Certifying the spin gap of a 12-site piece of the triangular lattice in the Hubbard model

The sites, with one orbital each, lie on a triangular grid:

   1
 2   3   4   5   6
           7   8
     9  10  11
      12

The 18 nearest-neighbour bonds are 1–2–3–4–5–6, 7–8, 9–10–11, 1–3, 4–7, 5–7, 5–8, 6–8, 7–10, 7–11, 8–11, 9–12 and 10–12. The Hamiltonian is H = −t Σ hᵢⱼ + U Σ nᵢ↑nᵢ↓, where hᵢⱼ = Σσ (c†ᵢσ cⱼσ + h.c.) hops along a bond. Here t = 1 and U = 2, so energies are in units of t.

For six electrons in this finite lattice model, E(S) is the lowest energy with total spin S. Which spin lies lowest, and by how much?

Bounds are rounded outwards (lower ones down, upper ones up). Gaps and percentages come from the rounded numbers.

The one-electron levels are −3.5380, −2.2124, −2.0121, −0.7360, −0.6852, 0.7659, 1 (three times), 1.5669, 1.7371 and 2.1139, so six free electrons close a shell below a gap of 1.2761. Site by site, the frontier orbitals are (0.33, 0.33, 0.33, 0.01, −0.27, −0.26, −0.04, −0.26, 0.39, 0.40, 0.05, 0.39) at −2.0121 and (0.08, 0.08, −0.02, −0.19, −0.36, −0.40, 0.25, 0.07, −0.37, 0.10, 0.56, −0.37) at −0.7360.

S | multiplets | free electrons | E(S) ≤ (Lanczos vector)
0 | 15,730 | −15.53 | −14.205
1 | 23,166 | −14.25 | −13.175
2 | 8,580 | −12.72 | −12.005
3 | 924 | −8.42 | −8.417

The trial states suggest Δ = E(1) − E(0) ≈ 1.030, but a positive lower bound on Δ needs a lower bound on E(1) above −14.205. We minimize ⟨H⟩ over moments for which ⟨A†B⟩ is a positive semidefinite matrix, and verify the dual solution in interval arithmetic. The sector enters as ⟨A†Z⟩ = 0 for Z = Σnᵢ − 6 and the total Sᶻ − S and S⁺, which annihilate a multiplet's top state. Moments are averaged over the four permutations of the sites that preserve H. Rung 0 draws A and B from 1, cᵢσ, nᵢ, nᵢ↑nᵢ↓, cᵢ↑cᵢ↓ and the spins Sᵢ, and each later rung adds a family, all together with adjoints, spin-rotated images and i ↔ j.

rung | added | moments | seconds | E(0) ≥ | E(1) ≥ | Δ ≥ | Δ ≤
0 | – | 347 and 635 | 0.4 | −15.526 | −14.250 | −0.045 | 2.351
1 | nᵢ↓cᵢ↑ on the 12 sites | 486 and 913 | 0.7 | −14.417 | −13.608 | 0.597 | 1.242
2 | Sᶻᵢcⱼ↑ + S⁻ᵢcⱼ↓ on the 18 bonds | 1338 and 2724 | 11 | −14.252 | −13.339 | 0.866 | 1.077

Rung 1 is the first to prove Δ > 0, and the last bracket is 20% as wide as the expected gap. For the other spins, rung 0 without the condition on S⁺ gives E(S) ≥ −12.722 for all S ≥ 2. So the ground state is a singlet, and these bounds put every other spin at least 0.866 higher. The differences of each rung's two lower bounds, 0.809 and 0.913 from rung 1 on, are only estimates. At rung 1, a rotation-invariant mixture with only ⟨S²⟩ ≥ 2 has 486 moments and gives E(1) ≥ −14.417, a loss of 0.809. Keeping Sᶻ = 1 but dropping the condition on S⁺ gives −13.608, with no loss at these digits.

Some uncertified moments at rung 2, beside the symmetry-averaged trial states', are:

moment | S = 0, optimum | S = 0, trial | S = 1, optimum | S = 1, trial
⟨Sᶻ₁⟩ | 0.000 | 0.000 | 0.076 | 0.027
⟨Sᶻ₃⟩ | 0.000 | 0.000 | 0.070 | 0.020
⟨Sᶻ₄⟩ | 0.000 | 0.000 | 0.081 | −0.006
⟨Sᶻ₅⟩ | 0.000 | 0.000 | 0.064 | 0.088
⟨Sᶻ₆⟩ | 0.000 | 0.000 | 0.140 | 0.186
⟨Sᶻ₇⟩ | 0.000 | 0.000 | 0.030 | 0.039
⟨Sᶻ₈⟩ | 0.000 | 0.000 | 0.049 | 0.028
⟨Sᶻ₉⟩ | 0.000 | 0.000 | 0.120 | 0.173
⟨h₁₂⟩ | 1.075 | 1.088 | 0.938 | 0.995
⟨h₁₃⟩ | 1.180 | 1.194 | 0.941 | 1.108
⟨h₃₄⟩ | 0.728 | 0.715 | 0.701 | 0.723
⟨h₄₅⟩ | 0.639 | 0.627 | 0.689 | 0.605
⟨h₄₇⟩ | 0.548 | 0.541 | 0.620 | 0.544
⟨h₅₆⟩ | 0.747 | 0.744 | 0.778 | 0.877
⟨h₅₇⟩ | 0.797 | 0.805 | 0.702 | 0.626
⟨h₅₈⟩ | 0.938 | 0.949 | 0.819 | 0.842
electrons per orbital at −2.2124 | 1.960 | 1.966 | 1.765 | 1.915
electrons per orbital at −2.0121 | 1.929 | 1.964 | 1.206 | 1.048
electrons per orbital at −0.7360 | 0.035 | 0.013 | 0.618 | 0.912
electrons per orbital at −0.6852 | 0.031 | 0.013 | 0.390 | 0.095

For other values of U the first rungs give these lower bounds on Δ.

U | E(0) ≤ | E(1) ≤ | difference | rung 1 | rung 2
−8 | −28.843 | −24.268 | 4.575 | 2.430 | 3.066
−2 | −17.540 | −15.912 | 1.628 | 1.023 | 1.285
1 | −14.794 | −13.652 | 1.142 | 0.954 | 1.077
4 | −13.338 | −12.475 | 0.863 | −0.009 | 0.533
8 | −12.334 | −11.662 | 0.672 | −0.796 | 0.137
16 | −11.466 | −10.956 | 0.510 | −1.478 | −0.204